Moment bounds for a linear trimer of e_g ions with nine electrons

The cluster has six orbitals and nine electrons, with model parameters in eV:
- ions A and C: orbitals z² and x²−y² at ε = 0, with x²−y² raised by 0.5; U = 2, J = 0.3
- ion B: orbitals z² and x²−y² at ε = −2, with x²−y² raised by 0.5; U = 2, J = 0.3
Each atom has Σ εᵢnᵢ + U Σ nᵢ↑nᵢ↓, plus Kanamori's (U − 5J/2)nᵢnⱼ − 2J Sᵢ·Sⱼ + J(c†ᵢ↑c†ᵢ↓cⱼ↓cⱼ↑ + h.c.) for each pair of its orbitals. The hopping −t Σσ (c†ᵢσ cⱼσ + h.c.) has t = 1 for A(z²)–B(z²) and B(z²)–C(z²).

E(S) is this finite model's lowest energy with total spin S, measured from 8.6 eV, the rounded minimum without hopping. Do high-degree operators on single atoms or bilinears between atoms give the better lower bound?

Bounds are rounded outwards (lower ones down, upper ones up). Gaps and percentages come from the printed numbers.

Writing n(s) for n electrons with spin s, the interacting atoms have these lowest energies at and near their fillings:
- A and C: 1(1/2) at 0; 2(0) at 1.917; 2(1) at 1.6; 3(1/2) at 5; 4(0) at 10
- B: 3(1/2) at −1; 4(0) at 2

Without hopping, a lowest state has 2(1) on A, 4(0) on B and 3(1/2) on C, at 1.6 + 2 + 5. With it, numerical eigenvectors give E(1/2) ≤ −0.9681 and E(3/2) ≤ −1.0340. For certified lower bounds we minimize ⟨H⟩ over symmetric moments that make ⟨X†Y⟩ positive semidefinite for X and Y in one list for the whole cluster, in a state annihilated by Σnᵢ − 9, by the total Sᶻ − S and S⁺, and by operators that lead to an impossible sector. The list always has 1, c, c† and the bilinears within each atom.

One route adds the bilinears between atoms, which gives the D, Q and G conditions. The other makes each interacting atom's density matrix positive, and adds the spin-½ parts of its cubic operators c†cc and quintic ones c†c†ccc, with adjoints, in which just one orbital, a hopping one, appears an odd number of times. For example, with A's orbitals numbered in order, the commutator of c₁↑ with that atom's energy is 2n₁↓c₁↑ + 1.1n₂↑c₁↑ + 1.4n₂↓c₁↑ − 0.3S⁻₂c₁↓ + 0.3c†₁↓c₂↓c₂↑. Spin dressing adds Sᶻc↑ + S⁻c↓, with an ion's spin and another atom's hopping electron.

constraints | moments for each S | seconds | E(1/2) ≥ | E(3/2) ≥ | gap/|E(1/2)|
atomic density matrices | 78, 78 | 0.2 | −1.569 | −1.0341 | 62%
those + cubic | 154, 154 | 0.6 | −1.180 | −1.0341 | 22%
those + cubic + quintic | 326, 326 | 0.9 | −1.133 | −1.0341 | 17%
DQG | 126, 126 | 0.3 | −0.9938 | −1.0341 | 2.7%
DQG + atomic density matrices | 136, 136 | 0.8 | −0.9938 | −1.0341 | 2.7%
both routes | 360, 360 | 1.8 | −0.9820 | −1.0341 | 1.4%
both + spin dressing | 474, 474 | 3.0 | −0.9773 | −1.0341 | 0.95%

For the doublet, which hopping takes down to −0.968 eV, the atomic route leaves 6.4 times the gap that DQG does. The trial states put the doublet 65.9 meV above the quartet, and the table proves at least 56.7 meV. These are some uncertified optimal moments for S = 1/2, each rounded on its own, where a hop is Σσ (c†c + h.c.).

mean of | first row | with cubic | DQG | last row | trial state, symmetrized
electrons in A(z²) | 1.348 | 1.536 | 1.495 | 1.553 | 1.678
electrons in A(x²−y²) | 1.500 | 1.185 | 1.192 | 1.147 | 1.000
electrons in B(z²) | 1.303 | 1.558 | 1.626 | 1.601 | 1.643
electrons in B(x²−y²) | 2.000 | 2.000 | 2.000 | 2.000 | 2.000
spin squared on A | 0.940 | 1.090 | 1.079 | 1.046 | 1.079
spin squared on B | 0.523 | 0.331 | 0.257 | 0.278 | 0.268
hop A(z²)–B(z²) | 1.348 | 0.886 | 0.797 | 0.798 | 0.666
spin product of A and B | −0.261 | −0.153 | −0.060 | −0.051 | 0.000

Scaling every hopping changes the comparison as follows, leaving out S = 3/2 (within 1 meV throughout).

S | factor | E(S) ≤ | with cubic | gap | DQG | gap
1/2 | 0.25 | −0.0983 | −0.1223 | 24% | −0.1903 | 94%
1/2 | 0.5 | −0.3390 | −0.3882 | 15% | −0.3667 | 8.2%
1/2 | 2 | −3.3924 | −3.498 | 3.1% | −3.4000 | 0.22%
1/2 | 4 | −8.8094 | −8.9038 | 1.1% | −8.8120 | 0.030%